# Onsager's bound, improved by the squares of the random-phase approximation: five empty orbitals and one lone pair of NaBe⁺ at 4.70 Å

NaBe⁺, with its nuclei 4.70 Å apart along z. We keep 2 electrons in 6 delocalized RHF/cc-pVTZ orbitals, named by their main parts, and freeze the other 12. Filled in the mean field: 1 = s(Be). Empty: 2 = s(Na), 3 = pz(Na) − pz(Be), 4 = px(Be), 5 = py(Be), 6 = pz(Na) + pz(Be).

H = Σ h_pq E_pq + ½ Σ (pq|rs) (E_pq E_rs − δ_qr E_ps), where E_pq = a†_p↑ a_q↑ + a†_p↓ a_q↓. It is defined by these rounded integrals, in millihartree, with h_pq = h_qp and (pq|rs) = (qp|rs) = (rs|pq). Any others are zero.
h11 = −766, h22 = −402, h33 = −383, h44 = −622, h55 = −622, h66 = −571, h12 = 20, h13 = 24, h16 = 24, h23 = −68, h26 = 14, h36 = 108
(11|11) = 340, (11|22) = 117, (11|33) = 151, (11|44) = 338, (11|55) = 338, (11|66) = 316, (22|22) = 213, (22|33) = 173, (22|44) = 111, (22|55) = 111, (22|66) = 123, (33|33) = 165, (33|44) = 144, (33|55) = 144, (33|66) = 153, (44|44) = 365, (44|55) = 326, (44|66) = 304, (55|55) = 365, (55|66) = 304, (66|66) = 318
(12|12) = 5, (13|13) = 17, (14|14) = 72, (15|15) = 72, (16|16) = 63, (23|23) = 35, (24|24) = 1, (25|25) = 1, (26|26) = 8, (34|34) = 5, (35|35) = 5, (36|36) = 31, (45|45) = 19, (46|46) = 17, (56|56) = 17
(11|12) = −20, (11|13) = −24, (11|16) = −24, (11|23) = 38, (11|26) = −10, (11|36) = −65, (22|12) = 10, (22|13) = 12, (22|16) = −10, (22|23) = −6, (22|26) = 13, (22|36) = 22, (33|12) = 4, (33|13) = 6, (33|16) = −9, (33|23) = 3, (33|26) = 4, (33|36) = 4, (44|12) = −22, (44|13) = −30, (44|16) = −14, (44|23) = 36, (44|26) = −11, (44|36) = −64, (55|12) = −22, (55|13) = −30, (55|16) = −14, (55|23) = 36, (55|26) = −11, (55|36) = −64, (66|12) = −18, (66|13) = −24, (66|16) = −14, (66|23) = 35, (66|26) = −11, (66|36) = −65
(12|13) = 8, (12|16) = −7, (12|26) = 4, (12|36) = 10, (13|16) = −22, (13|23) = 2, (13|26) = 8, (13|36) = 15, (14|24) = −8, (14|34) = −11, (14|46) = −2, (15|25) = −8, (15|35) = −11, (15|56) = −2, (16|23) = −3, (16|26) = −8, (16|36) = −9, (23|26) = 8, (23|36) = −12, (24|34) = 2, (24|46) = −2, (25|35) = 2, (25|56) = −2, (26|36) = 9, (34|46) = −6, (35|56) = −6

Proved bounds are rounded outwards, the gaps between them come from the printed numbers, and a number after “at most” is rounded up. Means, estimates and other approximate numbers below are rounded one at a time, so a list of them can miss its exact total in the last digit, and one that shows as zero may just be small. The bounds and gains that are used to compare choices come from unrounded coefficients, so a proof with rounded ones can differ from them. Choices that are combined are tuned again together, so their gains do not simply add.

The aim is to bound the lowest energy E of 2 electrons from below, by writing H as nonnegative operators plus a one-electron operator. Write E12 for E_pq with p = 1 and q = 2, n1 = E11, T12 = E12 + E21 and |A|² = A†A.

## The repulsion as a sum of squares

Measure the densities from their mean-field values: δn1 = n1 − 2, δn2 = n2, δn3 = n3, δn4 = n4, δn5 = n5 and δn6 = n6. Let X_pq be δn_p for p = q and T_pq for p < q, and W = ½ Σ (pq|rs) X_pq X_rs, summed over p ≤ q and r ≤ s. Then H − W = Σ h_pq E_pq + J − S. Here J is the mean field's Hartree potential less its Hartree energy, and S = ½ Σ (pr|rq) E_pq is the self-interaction:
J = −680 + 680 n1 + 234 n2 + 302 n3 + 676 n4 + 676 n5 + 632 n6 − 40 T12 − 48 T13 − 48 T16 + 76 T23 − 20 T26 − 130 T36
S = 284.5 n1 + 131.5 n2 + 129 n3 + 239.5 n4 + 239.5 n5 + 227 n6 − 16 T12 − 24.5 T13 − 11.5 T16 + 9 T23 − 10.5 T26 − 43.5 T36

With exact Coulomb integrals W would be a sum of squares, but with these rounded ones, completing squares in the order δn1, δn2, δn3, δn4, δn5, δn6, T12, T13, T14, T15, T16, T23, T24, T25, T26 gives the last of them the weight −1.2. A numerical search for a cheap repair leads us to add 0.5 T12² + 0.5 T24² + 0.5 T25² + 0.5 T26² to W, and take it off again with T12² ≤ 4, T24² ≤ 2 n2 + 2 n4, T25² ≤ 2 n2 + 2 n5 and T26² ≤ 2 n2 + 2 n6. These hold because T_pq² is at most 0, 1, 4, 1 and 0 when orbitals p and q hold 0, 1, 2, 3 and 4 electrons.

Completing the square in each X in turn (a Cholesky factorization) writes W as a sum of squares of Hermitian operators, whose weights are all positive: δn1 170, δn2 86, δn3 6.6, δn4 14, δn5 12, δn6 6.5, T12 1.2, T13 0.86, T14 36, T15 36, T16 6.9, T23 4.9, T24 0.56, T25 0.56, T26 0.34, T34 1.4, T35 1.4, T36 0.085, T45 9.5, T46 2.2, T56 2.2. Dropping W, as Onsager did, leaves
H ≥ −682 − 370.5 n1 − 302.5 n2 − 210 n3 − 186.5 n4 − 186.5 n5 − 167 n6 − 4 T12 + 0.5 T13 − 12.5 T16 − T23 + 4.5 T26 + 21.5 T36
A one-electron operator is least when the lowest eigenvectors of its matrix are filled with two electrons each. Its eigenvalues, rounded down, are −371.5, −302.6, −218.7, −186.5, −186.5 and −157.4, so E ≥ −682 − 2·371.5 = −1425. Here and below, weights and slacks are shown rounded, but the weights' signs and the bounds on the eigenvalues were checked in exact arithmetic.

## A trial state

H is small enough to diagonalize numerically, so we use the ground state and its energy to choose a short trial state, allowing up to seven configurations and 26 determinants in all. For an upper bound, mix these configurations, where |00↑00↓⟩ means a†_3↑ a†_6↓ acting on the vacuum, and so on:
φ1 = |200000⟩
φ2 = |000200⟩ + |000020⟩
φ3 = |000002⟩
φ4 = |00↑00↓⟩ − |00↓00↑⟩
φ5 = |002000⟩
φ6 = |0↑000↓⟩ − |0↓000↑⟩
φ7 = |0↑↓000⟩ − |0↓↑000⟩
The determinant |200000⟩ has the energy −2·766 + 340 = −1192. By the Slater–Condon rules, the lower triangle of ⟨φi|H + 1192|φj⟩ is
φ1: 0
φ2: 144, 664
φ3: 63, 34, 368
φ4: −44, −24, 86, 844
φ5: 17, 10, 31, 224, 591
φ6: −14, −8, 6, −48, −24, 700
φ7: 16, 8, 18, 12, −130, 276, 1230
Take ψ = 50 φ1 − 9 φ2 − 7 φ3 + 3 φ4 − 2 φ5 + φ6 − φ7. Then ⟨ψ|H + 1192|ψ⟩ = −109966 and ⟨ψ|ψ⟩ = 2737, so E ≤ −1192 − 109966/2737 ≤ −1232.1.

## Where the slack is

Dropping W treats every X as if it could stay at zero. But in |200000⟩ a transition density T_ia, from an orbital i to an emptier orbital a, has ⟨T_ia²⟩ = n_i − n_a, so the loss should be near ½ Σ (n_i − n_a)(ia|ia) = 5 + 17 + 72 + 72 + 63 = 229. The bounds are in fact about 192.9 apart, of which ⟨W⟩ in ψ is 158.3, and 33.3 is the one-electron operator's mean in ψ above its minimum. Making W positive costs 1.2. Rounding accounts for the remaining 0.1.

## Squares that nearly vanish on the ground state

The de-excitation E_ia gives zero on the mean-field state, so a square built around it wastes little. With a little T_ia added, w E_ia + c T_ia = (w + c) E_ia + c E_ai has the form of an annihilation operator of the random-phase approximation. For any C = Σ c_pq X_pq and w > 0,
|w E_ia + C|²/w = w E_ai E_ia + ½ (T_ia C + C T_ia) + C²/w + ½ [E_ai − E_ia, C].
The two middle terms come out of W. The commutator is a one-electron operator, by [E_pq, E_rs] = δ_qr E_ps − δ_ps E_rq. The first term has to be paid for by the gap between the two orbitals' levels, which are the coefficients of n_i and n_a in the bound on H above. The operator E_ai E_ia is at most 2, and vanishes if a is empty or i is full, so for any split w = u + v with u, v ≥ 0,
2u (2 − n_i) + 2v n_a − w E_ai E_ia ≥ 0.
Subtracting this from H raises level i by 2u and lowers level a by 2v. For an estimate take C = c T_ia alone. It uses up the term ½ K T_ia² of W, where K = (ia|ia), when c + c²/w = K/2, and its commutator c (n_a − n_i) then gains c for each electron that i has more than a. The levels meet when 2w + 2c reaches their gap Δ, which gives c = KΔ/(2K + 2Δ).

| excitation i → a | K | Δ | c | w | estimated gain |
| --- | --- | --- | --- | --- | --- |
| 1 → 2 | 5 | 68 | 2.3 | 32 | 5 |
| 1 → 3 | 17 | 160.5 | 7.7 | 73 | 15 |
| 1 → 4 | 72 | 184 | 26 | 66 | 52 |
| 1 → 5 | 72 | 184 | 26 | 66 | 52 |
| 1 → 6 | 63 | 203.5 | 24 | 78 | 48 |

Excitations that share an orbital have to share its distance from the Fermi level, so begin with the best set that share none, leaving out any that gains under a tenth as much as the largest. That is 1 → 4 alone, for an estimated gain of 52. Once T_ia² is used up, W can stay positive only if its other terms with T_ia go too. So each further X_pq enters C with about (ia|pq)/(1 + 2c/w), less whatever any other squares already take of that coupling. Since all the levels have to fit around one Fermi level, we take w and its split into u and v from a numerical optimization of every coefficient, and then tune them to suit this rule for C.

For 1 → 4 take u = 0 and v = 66:
132 n4 − 66 E41E14 ≥ 0
|66 E14 + C14|²/66 ≥ 0, with C14 = 25.6 T14 − 4 T24 − 6 T34 − T46
½ [E41 − E14, C14] = −25.6 n1 + 25.6 n4 + 2 T12 + 3 T13 + 0.5 T16

Subtract all these nonnegative operators from H. An exact Cholesky factorization confirms that what remains of W is still a sum of squares. Its terms in the T_ia² are roughly
3.0 T12² + 8.5 T13² + 0.47 T14² + 36 T15² + 32 T16²
Dropping it leaves
H ≥ −682 − 344.9 n1 − 302.5 n2 − 210 n3 − 344.1 n4 − 186.5 n5 − 167 n6 − 6 T12 − 2.5 T13 − 13 T16 − T23 + 4.5 T26 + 21.5 T36
Its eigenvalues, rounded down, are −346.6, −344.1, −302, −218.8, −186.5 and −157.1, so E ≥ −682 − 2·346.6 = −1375.2.

The lower bound is at most 143.1 below the upper bound. Evaluating each nonnegative part in ψ shows where that slack lies.

| part | slack |
| --- | --- |
| the bound on E41E14 | 3.9 |
| the square for 1 → 4 | 2.4 |
| making W positive | 1.2 |
| what remains of W | 114.6 |
| the one-electron part | 21.0 |

## What to add next

- A square for another excitation takes its exchange integral out of W, but competes for the same gaps.
- The bound on E_ai E_ia is loose when both electrons have moved from i to a. Squares of pair operators can put that slack to use. A plain square leaves a loss of K − 2c = K²/(K + Δ), which is roughly twice the pair's true correlation energy, so they should win back about half of that.
- Any sum q of the δn is an integer, so q(q + 1) ≥ 0 and q(q − 1) ≥ 0. Subtracting a multiple of the first spends some of W to lower those orbitals' levels, and of the second to raise them, which can leave more room for u and v.
- A leftover term in T_ia lets the one-electron part mix i and a without paying any repulsion. Centring the squares on another density adds that density's potential, which can cancel the term.

With every coefficient optimized numerically, the inequalities used so far would give about −1374.6. The table has a selection of candidates. The last column is how much each candidate would add to that, optimized in the same way (computed, not proved).

| candidate | evidence | gain |
| --- | --- | --- |
| a square for 1 → 2 | what remains of W's T12² term is 5 in ψ, and level 2 is now 42 above level 1 | 6.3 |
| a square for 1 → 3 | what remains of W's T13² term is 14 in ψ, and level 3 is now 135 above level 1 | 13.9 |
| a square for 1 → 5 | what remains of W's T15² term is 44 in ψ, and level 5 is now 158 above level 1 | 43.4 |
| a square for 1 → 6 | what remains of W's T16² term is 43 in ψ, and level 6 is now 178 above level 1 | 37.7 |
| pair squares for 1 → 4 | ½ K²/(K + Δ) ≈ 10.1 | 6.1 |
| a downward shift of level 1 | now at −345 | 0.0 |
| an upward shift of level 4 | now at −344 | 0.1 |
| new centres | T16 has the coefficient −13, and level 6 is now 178 above level 1 | 1.5 |

Go through the best candidates in order of gain, keeping each that still adds enough to those already kept, up to three now and two more in a second and last round. What counts as enough is set afresh in each round, from its best gain and the distance to the upper bound. Take a square for 1 → 5, a square for 1 → 6 and a square for 1 → 3, for a bound of about −1289.9.

After that the others would add: a square for 1 → 2, 0.5; pair squares for 1 → 4, 1.4; a downward shift of level 1, 0.5; an upward shift of level 4, 0.1; new centres, 10.3.

Take new centres as well, for a bound of about −1279.6.

## The improved proof

Start again from Onsager's form of H, with new weights and with operators D in place of the C. The weights are found as before, and the D follow the same rule as the C. With that rule and the rounding, the proof can fall short of the optimized bound.

For 1 → 4 take u = 0 and v = 44:
88 n4 − 44 E41E14 ≥ 0
|44 E14 + D14|²/44 ≥ 0, with D14 = 23.4 T14 − 3.9 T24 − 5.3 T34 − T46
½ [E41 − E14, D14] = −23.4 n1 + 23.4 n4 + 1.95 T12 + 2.65 T13 + 0.5 T16

For 1 → 5 take u = 0 and v = 44:
88 n5 − 44 E51E15 ≥ 0
|44 E15 + D15|²/44 ≥ 0, with D15 = 23.4 T15 − 3.9 T25 − 5.3 T35 − T56
½ [E51 − E15, D15] = −23.4 n1 + 23.4 n5 + 1.95 T12 + 2.65 T13 + 0.5 T16

For 1 → 6 take u = 0 and v = 45:
90 n6 − 45 E61E16 ≥ 0
|45 E16 + D16|²/45 ≥ 0, with D16 = 20.9 T16 − 16.2 δn1 − 3.8 δn2 − 4.1 δn3 − 11.6 δn4 − 11.6 δn5 − 10.8 δn6 − 2.7 T12 − 8.2 T13 − 1.4 T23 − 3.3 T26 − 2.9 T36
½ [E61 − E16, D16] = −20.9 n1 + 20.9 n6 + 1.65 T12 + 1.45 T13 − 2.7 T16 − 1.35 T26 − 4.1 T36

For 1 → 3 take u = 0 and v = 23:
46 n3 − 23 E31E13 ≥ 0
|23 E13 + D13|²/23 ≥ 0, with D13 = 5.6 T13 − 20 δn1 + 7.1 δn2 + 3 δn3 − 22.9 δn4 − 22.9 δn5 − 18.7 δn6 + 4.7 T12 − 4.2 T16 + T23 + 4.6 T26 + 9.4 T36
½ [E31 − E13, D13] = −5.6 n1 + 5.6 n3 − 0.5 T12 − 11.5 T13 − 4.7 T16 + 2.35 T23 − 2.1 T36

To recentre, replace each X by X − x in the D and in what remains of W, and each E_ia in its square by E_ia − x_ia/2. These squares stay nonnegative, and the commutators don't change. The x are tuned numerically along with the weights, and x_ia tends to have the opposite sign to the leftover coefficient of T_ia:
−0.4 for δn1, 0.06 for δn2, 0.04 for δn3, 0.1 for δn4, 0.1 for δn5, 0.08 for δn6, 0.48 for T12, −0.08 for T13, 0.04 for T16, 0.04 for T23, −0.08 for T26, −0.1 for T36
The old squares minus the new ones is linear in the X, and joins the one-electron part. It is Σ (pq|rs) x_pq (X_rs − ½ x_rs) + ½ Σ w x_ia (T_ia − ½ x_ia), plus 2ε x_pq (T_pq − ½ x_pq) for each term ε T_pq² that was added to W. That comes to
57.2112 − 29.88 n1 + 4.9 n2 − 1.9 n3 − 29.36 n4 − 29.36 n5 − 25.16 n6 + 3.56 T12 + 1.26 T13 + 7.96 T16 − 3.76 T23 + 1.52 T26 + 8.42 T36

Subtract all these nonnegative operators from H. An exact Cholesky factorization confirms that what remains of W is still a sum of squares. Its terms in the T_ia² are roughly
1.9 T12² + 0.042 T13² + 0.16 T14² + 0.16 T15² + 0.13 T16²
Dropping it leaves
H ≥ −624.7888 − 327.08 n1 − 297.6 n2 − 263.5 n3 − 327.26 n4 − 327.26 n5 − 303.06 n6 − 5.49 T12 + 6.51 T13 + 1.86 T16 − 7.11 T23 + 7.37 T26 + 36.12 T36
Its eigenvalues, rounded down, are −328.5, −327.8, −327.3, −327.3, −293.6 and −241.5, so E ≥ −624.7888 − 2·328.5 = −1281.7888.

The lower bound is at most 49.7 below the upper bound. Evaluating each nonnegative part in ψ shows where that slack lies.

| part | slack |
| --- | --- |
| the bound on E41E14 | 2.6 |
| the square for 1 → 4 | 5.4 |
| the bound on E51E15 | 2.6 |
| the square for 1 → 5 | 5.4 |
| the bound on E61E16 | 1.9 |
| the square for 1 → 6 | 6.3 |
| the bound on E31E13 | 0.2 |
| the square for 1 → 3 | 3.3 |
| making W positive | 1.2 |
| what remains of W | 17.8 |
| the one-electron part | 2.9 |
| rounding of the total and of the rows above | 0.1 |

## Result

So, rounding outwards, −1281.8 ≤ E ≤ −1232.1 is proved for this Hamiltonian. The window is 49.7 millihartree wide, against the 40.1 by which the upper bound lies below the mean-field determinant. Diagonalizing in floating point gives E ≈ −1232.9, which isn't part of the proof.